Which excitation classes a density-matrix bound needs: dinitrogen trioxide (N₂O₃) with N1–N2 at 2.4 Å, (10e, 9o)

The model geometry is planar Cs, with these bond lengths in Å: N1–O1 1.16; N1–N2 1.65; N2–O2 1.18; N2–O3 1.18. Angles: O2–N2–N1 112°, O3–N2–N1 114°, O1–N1–N2 109°. Dihedral: O2–N2–N1–O1 0°. From there N1–N2 is set to 2.4 Å, the pieces moving rigidly. H is the Coulomb Hamiltonian of 10 electrons in the 9 natural orbitals of a ¹A′ CASSCF/cc-pVDZ solution, with 14 inner orbitals (14 a′) kept full. This finite model is defined by its integrals in double precision, and its lower bounds say nothing about the continuum.

Orbitals (Cs labels; main atomic weights):
1 (a″): π(N2–O2); O2 2p 46%, N2 2p 45%
2 (a′): σ(N2–O3); O3 2p 53%, N2 2p 27%
3 (a″): mixed π; O3 2p 65%, O2 2p 29%
4 (a″): π(N1–O1); O1 2p 59%, N1 2p 40%
5 (a′): σ(N1–N2); N1 2p 38%, N2 2p 23%, O2 2p 12%
6 (a′): σ*(N1–N2); N1 2p 41%, N2 2p 20%, O1 2p 11%
7 (a″): π*(N1–O1); N1 2p 57%, O1 2p 38%
8 (a″): π*(N2–O2, N2–O3); N2 2p 47%, O3 2p 26%
9 (a′): σ*(N2–O3); N2 2p 33%, O3 2p 32%

The determinant Φ with occupations |222220000⟩ lies at −333.1829 hartree. E is H's lowest singlet eigenvalue, in millihartree (mEh) from there, and −E will be called the correlation energy. If operators are sorted by whether each index is filled or empty in Φ, which classes tighten the lower bound?

Energy bounds are rounded outwards (lower ones down, upper ones up). The gaps and percentages that follow come from the printed numbers.

⟨H⟩ is linear in the one- and two-electron density matrices (the moments), so its minimum under conditions that every state obeys is a lower bound, here certified in interval arithmetic. The minimizing moments are called the optimum. With annihilators a, occupations n = a†a and their total N, ⟨B†B⟩ ≥ 0 for any linear combination B of monomials aa (D), a†a† (Q) or a†a (G). For aaa (T1) or a†aa (T2), the three-electron terms cancel in ⟨B†B + BB†⟩ ≥ 0. The moments are spin-invariant, and obey the sum rules ⟨X(N − 10)⟩ = ⟨XS_z⟩ = 0 for X = 1 or a†a.

Full CI (2,676 ¹A′ functions) gives a state Ψ with the leading weights |222220000⟩ 0.679, |222202000⟩ 0.221, |222020200⟩ 0.032, |220220020⟩ 0.017, |222002200⟩ 0.010, |220202020⟩ 0.0055 and occupations 1.982, 1.977, 1.934, 1.904, 1.507, 0.495, 0.096, 0.083, 0.022. Ψ proves E ≤ −240.882 and is numerically exact, so a lower bound's gap to that is its own slack. DQG gives E ≥ −257.77 in 0.8 s, a gap of 16.888 mEh, or 7.0% of the correlation energy.

Write o for an annihilator on the filled orbitals 1, 2, 3, 4 and 5, and v for one on the empty 6, 7, 8 and 9. The column Φ has ⟨B†B⟩, or ⟨B†B + BB†⟩, in Φ for a monomial B on distinct spin orbitals. Moments are uncertified. Barring one class of monomials from the B of DQG gives:
class | monomials | Φ | E ≥ without it | factor on the gap
oo (D) | C(10,2) = 45 | 1 | −263.1 | ×1.32
ov (D) | 10×8 = 80 | 0 | −261.6 | ×1.23
vv (D) | C(8,2) = 28 | 0 | −264.1 | ×1.37
o†o† (Q) | C(10,2) = 45 | 0 | −272.9 | ×1.90
o†v† (Q) | 10×8 = 80 | 0 | −267.1 | ×1.55
v†v† (Q) | C(8,2) = 28 | 1 | −270.8 | ×1.77
o†o (G) | 10×10 = 100 | 0 | −1385 | ×67.7
o†v (G) | 10×8 = 80 | 0 | −820 | ×34.3
v†o (G) | 8×10 = 80 | 1 | −679 | ×25.9
v†v (G) | 8×8 = 64 | 0 | −1485 | ×73.7

Without vv, the optimum violates D, for example on orbitals 5 [σ(N1–N2)], 6 [σ*(N1–N2)] and 7 [π*(N1–O1)]. Take B₁ = a₅↓a₅↑, B₂ = a₆↓a₆↑ and B₃ = a₇↓a₇↑.
rounded mean of | Ψ | optimum
B₁†B₁ = n₅↑n₅↓ | 0.750 | 0.747
B₂†B₂ = n₆↑n₆↓ | 0.244 | 0.237
B₃†B₃ = n₇↑n₇↓ | 0.045 | 0.047
B₁†B₂ = a†₅↑a†₅↓a₆↓a₆↑ | −0.426 | −0.413
B₁†B₃ = a†₅↑a†₅↓a₇↓a₇↑ | −0.003 | −0.048
B₂†B₃ = a†₆↑a†₆↓a₇↓a₇↑ | 0.002 | −0.065
For B = B₁ + 2B₂ + 2B₃, the last column gives ⟨B†B⟩ = 0.747 + 4×0.237 + 4×0.047 − 4×0.413 − 4×0.048 − 8×0.065 = −0.481, against 0.206 in Ψ.

Without o†o†, the optimum violates Q, for example on orbitals 1 [π(N2–O2)], 5 [σ(N1–N2)] and 6 [σ*(N1–N2)]. Take B₁ = a†₅↑a†₆↓ and B₂ = a†₁↑a†₁↓.
rounded mean of | Ψ | optimum
B₁†B₁ = (1−n₅↑)(1−n₆↓) = 1 − n₅↑ − n₆↓ + n₅↑n₆↓ | 0.002 | 0.004
B₂†B₂ = (1−n₁↑)(1−n₁↓) = 1 − n₁↑ − n₁↓ + n₁↑n₁↓ | 0.007 | −0.003
B₁†B₂ = a₆↓a₅↑a†₁↑a†₁↓ = a†₁↑a†₁↓a₆↓a₅↑ | 0.000 | 0.037
The last column's −0.003 for B₂ is already impossible, and the cross term makes it worse. For B = B₁ − B₂, ⟨B†B⟩ = 0.004 − 0.003 − 2×0.037 = −0.073, against 0.009 in Ψ.

Without v†v, the optimum violates G, for example on orbitals 5 [σ(N1–N2)], 6 [σ*(N1–N2)] and 7 [π*(N1–O1)]. Take B₁ = a†₆↑a₇↓ and B₂ = a†₅↑a₇↓.
rounded mean of | Ψ | optimum
B₁†B₁ = (1−n₆↑)n₇↓ = n₇↓ − n₆↑n₇↓ | 0.036 | 0.158
B₂†B₂ = (1−n₅↑)n₇↓ = n₇↓ − n₅↑n₇↓ | 0.012 | 0.009
B₁†B₂ = −n₇↓a†₅↑a₆↑ | 0.000 | 0.389
In the last column the cross term's size exceeds the Cauchy–Schwarz limit √(0.158×0.009) = 0.038. For B = B₁ − B₂, ⟨B†B⟩ = 0.158 + 0.009 − 2×0.389 = −0.611, against 0.048 in Ψ.

Now add one three-index class to DQG. An eigenvalue is the least value of a condition's mean square over B with coefficients of norm 1, here at the DQG optimum (– if above −10⁻⁵).
class | monomials | Φ | eigenvalue | E ≥ | gap closed
ooo (T1) | C(10,3) = 120 | 1 | – | −257.77 | 0%
oov (T1) | C(10,2)×8 = 360 | 0 | −0.014 | −256.10 | 9.9%
ovv (T1) | 10×C(8,2) = 280 | 0 | −0.017 | −255.99 | 11%
vvv (T1) | C(8,3) = 56 | 1 | – | −257.77 | 0%
o†oo (T2) | 10×C(10,2) = 450 | 0 | −0.0020 | −257.74 | 0.2%
o†ov (T2) | 10×10×8 = 800 | 0 | −0.019 | −254.81 | 18%
o†vv (T2) | 10×C(8,2) = 280 | 1 | – | −257.77 | 0%
v†oo (T2) | 8×C(10,2) = 360 | 1 | – | −257.77 | 0%
v†ov (T2) | 8×10×8 = 640 | 0 | −0.014 | −256.24 | 9.1%
v†vv (T2) | 8×C(8,2) = 224 | 0 | −0.00071 | −257.77 | 0%

Within o†ov, the DQG optimum violates T2, for example on orbitals 4 [π(N1–O1)], 5 [σ(N1–N2)] and 7 [π*(N1–O1)]. For B = a†₅↓a₇↑a₄↑ (braces are anticommutators), {B†, B} = n₄↑(1−n₅↓)n₇↑ + (1−n₄↑)n₅↓(1−n₇↑) = n₅↓ − n₄↑n₅↓ + n₄↑n₇↑ − n₅↓n₇↑ has the mean 0.001 in Ψ, but −0.014 in that optimum. Alone, this inequality gives E ≥ −257.15, closing 3.7% of the gap.

Two classes in the same B also bring their cross terms. The best six of the 21 pairs within T1 or T2:
pair | their separate shares | E ≥ | gap closed
oov with ovv | 9.9% and 11% | −251.66 | 36%
o†ov with v†ov | 18% and 9.1% | −251.79 | 35%
o†ov with v†oo | 18% and 0% | −253.09 | 28%
o†oo with o†ov | 0.2% and 18% | −253.21 | 27%
o†ov with v†vv | 18% and 0% | −253.32 | 26%
o†oo with v†ov | 0.2% and 9.1% | −254.02 | 22%

Across oov and ovv, the DQG optimum violates T1, for example on orbitals 1 [π(N2–O2)], 5 [σ(N1–N2)], 6 [σ*(N1–N2)], 7 [π*(N1–O1)] and 8 [π*(N2–O2, N2–O3)]. Take B₁ = a₈↑a₇↑a₁↑ and B₂ = a₆↑a₅↑a₁↑.
rounded mean of | Ψ | DQG
{B₁†, B₁} = n₁↑n₇↑n₈↑ + (1−n₁↑)(1−n₇↑)(1−n₈↑) = 1 − n₁↑ − n₇↑ − n₈↑ + n₁↑n₇↑ + n₁↑n₈↑ + n₇↑n₈↑ | 0.0020 | 0.0022
{B₂†, B₂} = n₁↑n₅↑n₆↑ + (1−n₁↑)(1−n₅↑)(1−n₆↑) | 0.0029 | 0.0017
{B₁†, B₂} = [n₁↑ + (1−n₁↑)]a†₇↑a†₈↑a₆↑a₅↑ = a†₇↑a†₈↑a₆↑a₅↑ | 0.0000 | 0.0051
In the last column the cross term's size exceeds the Cauchy–Schwarz limit √(0.0022×0.0017) = 0.0019. For B = B₁ − B₂, ⟨B†B + BB†⟩ = 0.0022 + 0.0017 − 2×0.0051 = −0.0063, against 0.0049 in Ψ. Alone, this 2×2 block gains next to nothing.

Across o†ov and v†ov, the DQG optimum violates T2, for example on orbitals 1 [π(N2–O2)], 5 [σ(N1–N2)], 6 [σ*(N1–N2)] and 8 [π*(N2–O2, N2–O3)]. Take B₁ = a†₁↓a₆↑a₅↓ and B₂ = a†₈↓a₆↑a₅↓.
rounded mean of | Ψ | DQG
{B₁†, B₁} = (1−n₁↓)n₅↓n₆↑ + n₁↓(1−n₅↓)(1−n₆↑) = n₁↓ − n₁↓n₅↓ − n₁↓n₆↑ + n₅↓n₆↑ | 0.0023 | 0.0100
{B₂†, B₂} = n₅↓n₆↑(1−n₈↓) + (1−n₅↓)(1−n₆↑)n₈↓ | 0.0022 | −0.0002
{B₁†, B₂} = −[n₅↓n₆↑ − (1−n₅↓)(1−n₆↑)]a†₈↓a₁↓ = (1 − n₅↓ − n₆↑)a†₈↓a₁↓ | 0.0000 | −0.0027
The last column's −0.0002 for B₂ is already impossible, and the cross term makes it worse. For B = B₁ + 3B₂, ⟨B†B + BB†⟩ = 0.0100 − 9×0.0002 − 6×0.0027 = −0.0080, against 0.0221 in Ψ. Alone, this 2×2 block gains next to nothing.

From the best pair, classes are added according to the eigenvalue that they expose at the last optimum.
added | eigenvalue | spin-adapted operators | E ≥ | gap over −E | DQG gap closed | seconds
oov, ovv | −0.018 | 250 | −251.66 | 4.5% | 36% | 1.7
ooo | −0.0063 | 300 | −248.62 | 3.2% | 54% | 1.8
v†ov | −0.0021 | 540 | −248.53 | 3.2% | 55% | 2.1
o†ov | −0.0017 | 840 | −248.03 | 3.0% | 58% | 4.2
v†oo | −0.0022 | 980 | −247.49 | 2.7% | 61% | 5.8
v†vv | −0.0038 | 1068 | −246.04 | 2.1% | 69% | 7.6
o†vv | −0.0029 | 1178 | −245.09 | 1.7% | 75% | 11
o†oo | −0.0017 | 1353 | −241.581 | 0.29% | 96% | 17
vvv | not calculated | 1377 | −241.580 | 0.29% | 96% | 18

With 18% of the operators, oov and ovv bring 38% of what all of T1 and T2 bring.